An acceptor in a spherical valence band in an exchange field

The Luttinger parameters are γ₁ = 1 and γ₂ = γ₃ = 0.3. With spin-3/2 matrices J, in effective atomic units, H = 0.875p² − 0.3(p·J)² − J_z − 1/r. Enclose E, the lowest level with F_z = L_z + J_z = 3/2 and even parity, in the 3D continuum.

Bounds are rounded outwards (lower ones down, upper ones up). Gaps and percentages come from the printed numbers.

The bands' inverse masses are 0.4 and 1.6. At p = 0 the states J_z = 3/2, 1/2, −1/2, −3/2 have energies −1.5, −0.5, 0.5 and 1.5, so the lowest edge is E₀ = −1.5. The kinetic energy is ½p·Gp for a 12×12 matrix G, whose symmetric choice has eigenvalues −0.2 (×4), 1.3 (×6) and 2.5 (×2). The momenta commute, so 0.6iε_abc J_c can be added to G_ab for free, which makes them 0.4 (×10) and 4 (×2).

The kinetic energy is at least 0.2p², and the sector's lowest Coulomb level has n = 1, so E ≥ −1/(2·0.4·1²) − 1.5 ≥ −2.7500. From above, the trial function e^(−λr) with nℓ, m, spin = 1s, 0, 3/2 has ⟨H⟩ = 0.5λ² − λ − 1.5, and λ = 1 gives E ≤ −2.

To prove E ≥ ε, show that H − ε has no negative eigenvalue. For a share t of the kinetic energy, write H − ε = [t(p² + λ²)/2 − 1/r] + W. The bracket is diagonal in the Sturmians, which are Coulomb functions with the common exponent λ and ⟨1/r⟩ = 1. Its entries are tλn − 1, with n = radial nodes + ℓ + 1, so only the first few are negative. W is a sum of squares ‖Xψ‖². Projecting each Xψ on a few Sturmians can only lower it, and leaves a finite matrix (Bazley–Fox).

Take t = 0.39, λ = 2.05 and ε = −2.3195, so that W = ½p·(G − 0.39)p + diag(0.0000125, 1.0000125, 2.0000125, 3.0000125). Drop the last term, which is positive. Let c₁ to c₁₀ be ψ's coefficients on (nℓ, m, spin) = (1s, 0, 3/2), (2s, 0, 3/2), (3s, 0, 3/2), (3d, 2, −1/2), (3d, 1, 1/2), (3d, 0, 3/2), (4s, 0, 3/2), (4d, 2, −1/2), (4d, 1, 1/2), (4d, 0, 3/2). The bracket is nonnegative on all others, and on these it gives
  −0.2005c₁² + 0.599c₂² + 1.3985c₃² + 1.3985c₄² + 1.3985c₅² + 1.3985c₆² + 2.198c₇² + 2.198c₈² + 2.198c₉² + 2.198c₁₀².
Projected on n ≤ 3, the term in p·(G − t)p adds
  0.5627(c₁ + (√2/3)c₂ − (√3/3)c₃ + (40√3/61)c₄ − (40√3/61)c₅ + (20√6/61)c₆ − (1/3)c₇ + (20√2/61)c₈ − (20√2/61)c₉ + (20/61)c₁₀)²
  + 0.6253(c₂ − (√2/2)c₇ + (60/61)c₈ − (60/61)c₉ + (30√2/61)c₁₀)²
  + 0.02440(c₄ − (60/121)c₅ + (30√2/121)c₆ + (√6/6)c₈ − (10√6/121)c₉ + (10√3/121)c₁₀)²
  + 0.01840(c₅ − 0.2344c₆ + (√6/6)c₉ − 0.09569c₁₀)²
  + 0.01434(c₆ + (√6/6)c₁₀)²
  + 0.02033(c₈ − (60/121)c₉ + (30√2/121)c₁₀)²
  + 0.01533(c₉ − 0.2344c₁₀)²
  + 0.01195(c₁₀)².
The sum has the diagonal 0.362, 1.35, 1.59, 2.15, 2.15, 1.78, 2.57, 2.95, 2.95, 2.58. Eliminating c₁₀ down to c₁ gives the pivots 2.58, 2.84, 2.70, 2.41, 1.75, 1.96, 1.80, 1.48, 0.959, 0.023. With no negative pivots, E ≥ −2.3195.

Now every square is projected on n ≤ N + 1 and ℓ ≤ max ℓ + 1. The upper bound is Rayleigh–Ritz's on n ≤ N, with its own λ, and both are checked in interval arithmetic.
N | max ℓ | functions | λ | t | lower | upper | gap/binding | seconds, given λ
1 | 0 | 1 | 2 | 0.39 | −2.31 | −2.00 | 0.47 | 0.05
2 | 1 | 2 | 1.9 | 0.38 | −2.209 | −2.00 | 0.32 | 0.05
3 | 2 | 6 | 1.8 | 0.39 | −2.178 | −2.135 | 0.065 | 0.05
5 | 4 | 18 | 1.8 | 0.39 | −2.1635 | −2.1545 | 0.014 | 0.05
7 | 5 | 34 | 1.8 | 0.39 | −2.1604 | −2.15693 | 0.0053 | 0.07
10 | 6 | 74 | 1.8 | 0.39 | −2.1589 | −2.15762 | 0.0019 | 0.07
14 | 7 | 122 | 1.8 | 0.39 | −2.15826 | −2.157784 | 7.2e-4 | 0.1
20 | 8 | 242 | 1.8 | 0.39 | −2.15799 | −2.157819 | 2.6e-4 | 0.2
28 | 10 | 442 | 1.8 | 0.39 | −2.157891 | −2.157825 | 1.0e-4 | 0.5
36 | 12 | 698 | 1.8 | 0.39 | −2.157859 | −2.157826 | 5.0e-5 | 1
The binding energy obeys 0.657826 ≤ E₀ − E ≤ 0.657859, and relative gaps use its lower end. The earlier lower bounds fall short of the best upper one by 90% (heaviest mass) and 25% (the worked projection).

Keeping only the lowest angular momenta, at N = 20 and the same λ, with t searched afresh:
max ℓ | its weight in ψ at N = 36 (uncertified) | lower | upper
0 | 0.9135 | −2.29 | −1.99
2 | 0.0858 | −2.15883 | −2.1560
4 | 6.3e-4 | −2.15800 | −2.157813
6 | 2.3e-6 | −2.15799 | −2.157819

The best Ritz function's moments (uncertified), with the first trial's in brackets, are ⟨1/r⟩ ≈ 1.41 (1.00), ⟨r⟩ ≈ 1.12 (1.50), ⟨p²⟩ ≈ 2.44 (1.00), ⟨J_z⟩ ≈ 1.45 (1.50) and ⟨J_z²⟩ ≈ 2.18 (2.25).

Other levels, bounded the same way:
sector | level | lower | upper | level − E ≥ | ≤
F_z = 1/2, even | 1 | −1.57392 | −1.57385 | 0.58390 | 0.58401
F_z = 3/2, odd | 1 | −1.70531 | −1.70529 | 0.45251 | 0.45257
F_z = 1/2, odd | 1 | −1.62587 | −1.62586 | 0.53195 | 0.53200

The sector's lowest level of H + gJ_z is concave in g, and its slope is the mean ⟨J_z⟩. So the chords between lower bounds at ±g and E ≤ −2.157826 enclose that mean.
g | lower at g | lower at −g | mean ≥ | ≤
0.3 | −1.724520 | −2.595322 | 1.444 | 1.459
0.03 | −2.114309 | −2.201449 | 1.4505 | 1.4541
0.003 | −2.153502 | −2.162216 | 1.441 | 1.464